Linear He₃⁵⁺ along a magnetic field of 4.7e9 T

Nuclei of charges 2, 2 and 2 are fixed on the z axis at −0.2, 0 and 0.2, at distances r₁, r₂ and r₃ from the electron. In atomic units the nonrelativistic electron has H = ½(p + A)² − 10000 − 2/r₁ − 2/r₂ − 2/r₃, with A = 10000(−y, x, 0), so B = 20000, and the lowest Landau level is at 0. In the 3D continuum, enclose E, the lowest level with L_z = 0.

Bounds, including those on constants and percentages, are rounded outwards (lower ones down, upper ones up), as are the least and greatest depths. Gaps and percentages come from the printed numbers.

A share 0.059 of p²/2 holds the united charge's level n = 1 at −18/0.059, and lowers the Landau level by 10000(1 − √0.941) ≈ 299, so E ≥ −605.

The Landau level n costs 20000n. Let Vₙ(z) be the attraction's element between levels 0 and n. A unit charge at the origin has V₀ = 100·g, with ζ = 100·|z| and g = √π exp(ζ²) erfc ζ. That peaks at √(10000π) ≤ 178, where (Vₙ/V₀)² = 1/4, 9/64 and 25/256 for n = 1, 2, 3, and falls as 1/|z| − 0.00005/|z|³. On n ≥ 1, a computed matrix norm gives 1/r ≤ 1.61n√B, so the attraction uses at most 6·1.61/√20000 ≤ 0.069 of those levels' cost. Completing the square on them puts E between the lowest levels of the 1D wells V₀ (of all the nuclei) and
  W = V₀ + Y/0.931,  Y = Σ Vₙχₙ over all n ≥ 1.
Freezing z gives χₙ = Vₙ/(20000n), and Schur's test allows the smoothed χₙ = (20000n + ½p_z²)⁻¹Vₙ. The table's Y is summed from unrounded Vₙ.
z | axial attraction | V₀ | V₁ | V₂ | frozen Y | smoothed Y
0 | ∞ | 374 | 177 | 130 | 2.8 | 1.4
0.1 | 46.7 | 46.5 | 0.198 | 0.0028 | 2.0e-6 | 2.0e-6
0.2 | ∞ | 369 | 177 | 130 | 2.8 | 1.4
0.2025 | 815 | 288 | 104 | 64 | 0.71 | 0.58
0.205 | 415 | 233 | 63.7 | 33 | 0.24 | 0.26
0.21 | 214 | 166 | 27.4 | 10 | 0.040 | 0.057
0.22 | 114 | 104 | 7.42 | 1.4 | 0.0028 | 0.0044
0.25 | 52.4 | 51.7 | 0.724 | 0.037 | 2.6e-5 | 3.0e-5
0.4 | 18.3 | 18.3 | 0.0144 | 4.8e-5 | 1.0e-8 | 1.0e-8

The nodes of u″ = −q²u, q² = 2(depth + ε), count the levels below ε. Take ε = −118.9 with the frozen W's greatest depth in each step, and ε = −61.7 with V₀'s least. Start from u′(0) = 0, by symmetry, and carry q and u′/u unrounded.
z | greatest | q | final u′/u | least | q | final u′/u
0 to 0.005 | 378 | 22.8 | −2.60 | 238 | 18.8 | −1.77
0.005 to 0.013 | 239 | 15.5 | −4.63 | 146 | 13.0 | −3.17
0.013 to 0.03 | 147 | 7.50 | −6.07 | 83.7 | 6.63 | −4.14
0.03 to 0.05 | 84 | 8.35i | −5.33 | 60.4 | 1.61i | −4.46
0.05 to 0.14 | 60.6 | 10.8i | 4.39 | 46.4 | 5.53i | −3.04
0.14 to 0.18 | 107 | 4.88i | 4.54 | 53 | 4.17i | −2.67
0.18 to 0.193 | 203 | 13.0 | 2.20 | 106 | 9.41 | −3.97
0.193 to 0.201 | 373 | 22.5 | −1.88 | 201 | 16.7 | −6.42
0.201 to 0.21 | 335 | 20.8 | −5.91 | 165 | 14.4 | −8.80
0.21 to 0.23 | 167 | 9.81 | −8.93 | 76.6 | 5.46 | −11.4
Beyond 0.23 the depths 76.9 and 0 add a node if u′/u < −9.17 and −11.1. With 0 and 1 nodes in z > 0, −118.9 ≤ E ≤ −61.7.

With fine steps, and χ₁ to χ_N smoothed and used in the trial f(z)(|0⟩ + Σχₙ|n⟩):
N | lower | upper | gap/binding | seconds
0 | −83.716 | −83.630 | 0.10% | 0.7
1 | −83.703 | −83.670 | 0.039% | 0.8
3 | −83.699 | −83.681 | 0.022% | 0.8
10 | −83.698 | −83.685 | 0.016% | 0.7
40 | −83.697 | −83.685 | 0.014% | 0.8
Relative gaps use the electron's binding energy at the best upper bound, 83.685, or about 2280 eV. The adiabatic approximation, which keeps V₀ alone, has its level between −83.636 and −83.630. So the fine steps account for a gap of at most 0.0072%, and that approximation misses between 0.058% and 0.081% of the binding. The binding energy is overstated 7.2 times by the shared kinetic energy.

The adiabatic state has ⟨V₀⟩ ≈ 95.8 and √⟨z²⟩ ≈ 0.142 (uncertified), and rms distance from the axis √(2/20000) ≈ 0.0100.

At spacing R the nuclei repel with 10/R:
R | E from | to | total from | to
0.05 | −164.47 | −164.43 | 35.53 | 35.57
0.1 | −121.17 | −121.14 | −21.17 | −21.14
0.15 | −97.84 | −97.82 | −31.18 | −31.15
0.2 | −83.70 | −83.68 | −33.70 | −33.68
0.3 | −68.15 | −68.13 | −34.82 | −34.79
0.4 | −60.56 | −60.54 | −35.56 | −35.54
0.8 | −52.58 | −52.56 | −40.08 | −40.06
These points don't bracket a minimum. A lone He⁺ with L_z = 0 has its lowest level between −47.50 and −47.49, below every total here.